Barta and Temple with polynomials for a Coulomb-plus-quadratic potential in a ball

(a) A particle in the unit ball, with ψ = 0 on the boundary, has H = −∇² + V with V = 8r² − 4/r (ħ²/2m = 1). E₀ is its lowest energy with angular momentum ℓ = 1. Enclose E₀.
(b) As in (a), with V = 8r² − 6/r.

Bounds are rounded outwards (lower ones down, upper ones up), the second level without V is rounded down, and energy variances are rounded up. Gaps and percentages come from the rounded numbers as printed.

(a) Writing ψ = rYf(r), with Y a spherical harmonic, makes f a radial function in 5 dimensions, with ∇²f = f″ + 4f′/r and weight r⁴.

If f > 0 inside, Barta's inequality gives E₀ ≥ inf U, where U = Hf/f.

For f = (1 − r)(1 − 2r/3) = 1 − 5r/3 + 2r²/3, Hf = 8/(3r) − 8r/3 + 8r² − 40r³/3 + 16r⁴/3, and
  r(3 − 2r)(U − 83/6) = 8 − 67r/2 + 83r²/3 + 24r³ − 16r⁴ = (r − 1/2)²[(1 − r)(8 + 16r) + 45/8] + (625/24)(r − 21/50)² ≥ 0
so E₀ ≥ 83/6 > 13.833.

Without V the second level of this sector is j² > 59, with j the second zero of the Bessel function of order 3/2. As for hydrogen, −(1/6)∇² − 4/r ≥ −1²/(1/6) = −6, which leaves 5/6 of the kinetic energy. As
  V + 4/r = 8r² ≥ 0
H's second level is E₁ ≥ 295/6 − 6 > 43 = ρ. If E₁ ≥ ρ, then (H − E₀)(H − ρ) ≥ 0, so a state of mean energy η < ρ and variance σ² gives Temple's bounds η − σ²/(ρ − η) ≤ E₀ ≤ η.

For f = 1 − 5r/3 + 2r²/3, (H − 15)f = 8/(3r) − 15 + 67r/3 − 2r² − 40r³/3 + 16r⁴/3. Averaging over the normalized measure, ⟨rⁿ⟩ = 5/(n + 5). Then
  ‖f‖² = ⟨1 − 10r/3 + 37r²/9 − 20r³/9 + 4r⁴/9⟩ = 1 − 25/9 + 185/63 − 25/18 + 20/81 = 19/1134
  (f, (H − 15)f) = ⟨8/(3r) − 175/9 + 442r/9 − 443r²/9 + 44r³/9 + 236r⁴/9 − 160r⁵/9 + 32r⁶/9⟩ = 10/3 − 175/9 + 1105/27 − 2215/63 + 55/18 + 1180/81 − 80/9 + 160/99 = 85/12474
  ‖(H − 15)f‖² = ⟨64/(9r²) − 80/r + 3097/9 − 2042r/3 + 1463r²/3 + 3052r³/9 − 6764r⁴/9 + 2624r⁵/9 + 1408r⁶/9 − 1280r⁷/9 + 256r⁸/9⟩ = 320/27 − 100 + 3097/9 − 5105/9 + 1045/3 + 3815/18 − 33820/81 + 1312/9 + 640/9 − 1600/27 + 1280/117 = 121/2106
so η = 15 + (85/12474)/(19/1134) = 3220/209 and σ² = (121/2106)/(19/1134) − (85/209)² < 3.27. Thus E₀ ≥ 3220/209 − 3.27/(43 − 3220/209) > 15.288.

So 15.288 ≤ E₀ ≤ 15.407, a gap of 0.58% of the kinetic energy (20.6). Numerically (uncertified) E₀ ≈ 15.3644. On the same scale the lower bounds 13.833 and 15.288 miss it by 7.4% and 0.37%, and the upper by 0.21%.

(b) For f = (1 − r)(1 − 2r/3) = 1 − 5r/3 + 2r²/3, Hf = 2/(3r) + 10/3 − 4r + 8r² − 40r³/3 + 16r⁴/3, and
  r(3 − 2r)(U − 67/8) = 2 − 105r/8 + 67r²/4 + 24r³ − 16r⁴ = (r − 1/4)²[16r(1 − r) + 83/4] + 5(r − 3/8)² ≥ 0
so E₀ ≥ 67/8 = 8.375.

For f = (1 − r)(1 − 27r/25 + 8r²/25) = 1 − 52r/25 + 7r²/5 − 8r³/25, Hf = 58/(25r) − 38/25 − 66r/25 + 248r²/25 − 416r³/25 + 56r⁴/5 − 64r⁵/25, and
  r(1 − r)(25 − 27r + 8r²)(U − 52/5) = 58 − 298r + 2374r²/5 − 116r³ − 1664r⁴/5 + 280r⁵ − 64r⁶ = (r − 1/2)²[(1 − r)[(1 − r)[r(88 − 64r) + 696/5] + 402/5] + 91/12] + (121/60)(r − 17/22)² ≥ 0
so E₀ ≥ 52/5 = 10.4.

As for hydrogen, −(1/4)∇² − 6/r ≥ −(3/2)²/(1/4) = −9, which leaves 3/4 of the kinetic energy. As
  V + 6/r = 8r² ≥ 0
H's second level is E₁ ≥ 177/4 − 9 > 35 = ρ.

For f = 1 − 2r + 5r²/4 − r³/4, (H − 11)f = 2/r − 23/2 + 19r − 17r²/4 − 53r³/4 + 10r⁴ − 2r⁵. Averaging over the normalized measure, ⟨rⁿ⟩ = 5/(n + 5). Then
  ‖f‖² = ⟨1 − 4r + 13r²/2 − 11r³/2 + 41r⁴/16 − 5r⁵/8 + r⁶/16⟩ = 1 − 10/3 + 65/14 − 55/16 + 205/144 − 5/16 + 5/176 = 8/693
  (f, (H − 11)f) = ⟨2/r − 31/2 + 89r/2 − 457r²/8 + 175r³/8 + 423r⁴/16 − 75r⁵/2 + 317r⁶/16 − 5r⁷ + r⁸/2⟩ = 5/2 − 31/2 + 445/12 − 2285/56 + 875/64 + 235/16 − 75/4 + 1585/176 − 25/12 + 5/26 = 243/64064
  ‖(H − 11)f‖² = ⟨4/r² − 46/r + 833/4 − 454r + 1623r²/4 + 733r³/4 − 11575r⁴/16 + 4309r⁵/8 + 233r⁶/16 − 248r⁷ + 153r⁸ − 40r⁹ + 4r¹⁰⟩ = 20/3 − 115/2 + 833/4 − 1135/3 + 8115/28 + 3665/32 − 57875/144 + 4309/16 + 1165/176 − 310/3 + 765/13 − 100/7 + 4/3 = 5347/288288
so η = 11 + (243/64064)/(8/693) = 75403/6656 and σ² = (5347/288288)/(8/693) − (2187/6656)² < 1.5. Thus E₀ ≥ 75403/6656 − 1.5/(35 − 75403/6656) > 11.265.

So 11.265 ≤ E₀ ≤ 11.329, a gap of 0.30% of the kinetic energy (21.1). Numerically (uncertified) E₀ ≈ 11.3134. On the same scale the lower bounds 8.375, 10.400 and 11.265 miss it by 14%, 4.3% and 0.23%, and the upper by 0.074%.